Second-order bounds on the spatial extent of the triplet As⁻ ion

As⁻ is a free ion. Ĥ is the Coulomb Hamiltonian of 6 electrons (28 more are frozen) in 9 orbitals: 4s² 4p⁴ of Hartree–Fock (ROHF) in aug-cc-pVDZ, and the 5 virtual combinations with the largest summed exchange integrals with them. Its rounded integrals define a finite-basis problem, not the continuum one. Energies are in Eh, with totals counted from E(ROHF) = −2234.154 Eh. The spin-averaged Fock levels are 4s −0.442, 4p −0.042/0.078 and 4d 0.909/0.911/0.912. Percentages are uncertified weights of vectors in excitations i → a of the ROHF determinant (only the largest are listed).

ψ is the lowest of 429 ³B₁g states (in D₂h), and A is the spatial extent, Σr² over the 6 active electrons, about the nucleus (in a₀²). Operators are projected on these states. Enclose ⟨A⟩ in ψ with a width quadratic in the error of the trial states φ: configuration interaction truncated by excitation rank. A sharp floor under the second level may be used. Bounds are rounded outwards. Widths are taken from the printed bounds; other table entries, intermediate steps and diagnostics use unrounded values.

As exceptions, shares of the width and ratios quoted in the text come from the printed numbers. The bound s on the sine of φ's angle to ψ is rounded up.

The one-electron matrix of A has the rounded eigenvalues 5.05, 5.73 (×2), 5.78 (×2), 5.87, 9.34 (×2), 11.8. Filling the unrounded ones from either end with 4 up spins and 2 down spins gives A₋ = 33 ≤ A ≤ A₊ = 57.5. The second ³B₁g level (89% 4s → 4d), rounded down, is β = 0.843. A verified Cholesky factorization of Ĥ − β plus a rank-one term proves that only ψ lies below it (this step needs the whole matrix, and is not timed below). Let E and a be the means in φ, r = (Ĥ − E)φ, σ = ‖r‖ and f = (A − a)φ. By Temple and Eckart, the sine of φ's angle to ψ is at most s = σ/√(σ² + (β − E)²).

For x ⊥ φ, subtracting [Ĥ, |x⟩⟨φ| − |φ⟩⟨x|] from A leaves ⟨A⟩ unchanged since ψ is an eigenstate (the hypervirial theorem). In φ, the mean becomes a′ = a − 2⟨r, x⟩ and the spread ρ = ‖f − Kx‖, where K is Ĥ − E projected off φ. Splitting ψ along and across φ then puts ⟨A⟩ between a′ ∓ 2sρ + s²(A∓ − a′ ∓ 2σ‖x‖), and solving Kx ≈ f removes the term linear in s.

CISDT has E = −0.0505 and σ = 0.02994, so s = 0.02994/√(0.02994² + 0.8935²) ≈ 0.0335. It has a = 52.3458, ‖f‖ = 1.221 and ⟨r, f⟩ = −1.02×10⁻⁵. On f, K has mean 1.5162 and root mean square 1.5408, so the best multiple is x = (1.5162/1.5408²) f = 0.639 f, with ρ = 1.221×√(1 − (1.5162/1.5408)²) ≈ 0.217. With x minimizing ρ among m vectors f, Kf, …:
m | ms | ρ | ‖x‖ | a′ | 2sρ | lower | upper
0 | – | 1.22 | 0 | 52.3458 | 0.0818 | 52.24 | 52.44
1 | 1 | 0.217 | 0.780 | 52.3458 | 0.0146 | 52.309 | 52.367
2 | 4 | 0.0967 | 0.823 | 52.3429 | 0.00648 | 52.314 | 52.356
4 | 8 | 0.0116 | 0.846 | 52.3435 | 0.000778 | 52.320 | 52.351
8 | 12 | 0.000327 | 0.847 | 52.3435 | 2.19×10⁻⁵ | 52.321 | 52.350
16 | 18 | 1.01×10⁻⁷ | 0.847 | 52.3435 | 6.79×10⁻⁹ | 52.321 | 52.350

At m = 4 the bounds are 52.3435 − 0.000778 − 0.00112×(19.34 + 0.051) and 52.3435 + 0.000778 + 0.00112×(5.16 + 0.051). The two terms in ρ are then 5.0% of the width, against 82% at m = 0. The last x is 82% 4p² → 4d² and 15% 4s → 4d, and its largest contributions to a′ − a are −0.00088 (4p⁴ → 4d⁴), −0.00075 (4s 4p² → 4d³) and −0.00064 (4s² 4p² → 4d⁴).

Diagonalization gives 52.342100, from which these errors are counted. Each row uses the first m within 15% of its best width, and the last column divides its width by 0.145, the distance from ROHF's 52.487 to the uncertified true 52.342 (A₋ or A₊ marks a bound no better than that):
φ | dimension | σ | s | error of a | of the last a′ | width at m = 0 | m used | lower | upper | relative width
ROHF | 1 | 0.272 | 0.308 | 0.14 | 0.14 | 2.8 | 0 | 50.4 | 53.2 | 19
CIS | 7 | 0.244 | 0.275 | 0.15 | 0.15 | 2.3 | 1 | 50.9 | 53.0 | 14
CISD | 52 | 0.0575 | 0.0643 | 0.010 | 0.0044 | 0.42 | 4 | 52.26 | 52.37 | 0.76
CISDT | 207 | 0.0299 | 0.0335 | 0.0037 | 0.0014 | 0.20 | 4 | 52.320 | 52.351 | 0.21
CISDTQ | 369 | 0.00377 | 0.00422 | 6.2×10⁻⁵ | 1.6×10⁻⁵ | 0.022 | 8 | 52.34176 | 52.34221 | 0.0031
CISDTQ5 | 417 | 0.000961 | 0.00108 | 3.9×10⁻⁶ | 7.4×10⁻⁷ | 0.0054 | 8 | 52.342077 | 52.342107 | 0.00021

For ROHF the commutator gains less than 15%. From CIS to CISDTQ5, s falls 250-fold, the plain width 430-fold and the corrected one 70000-fold. The ROHF value, 52.48664297, is first excluded by CISD, and CISDTQ5 proves that correlation in this space lowers ⟨A⟩ by 0.144535 to 0.144566 a₀². Of the uncertified shift, −0.145, changes of occupation (chiefly 4s −0.024, 4p −0.028 and 4d +0.052) supply −0.141. The other −0.004 is off-diagonal, A_pq times the density matrix, with its largest term from 4s–4d (2×0.190×(−0.00993) ≈ −0.0038).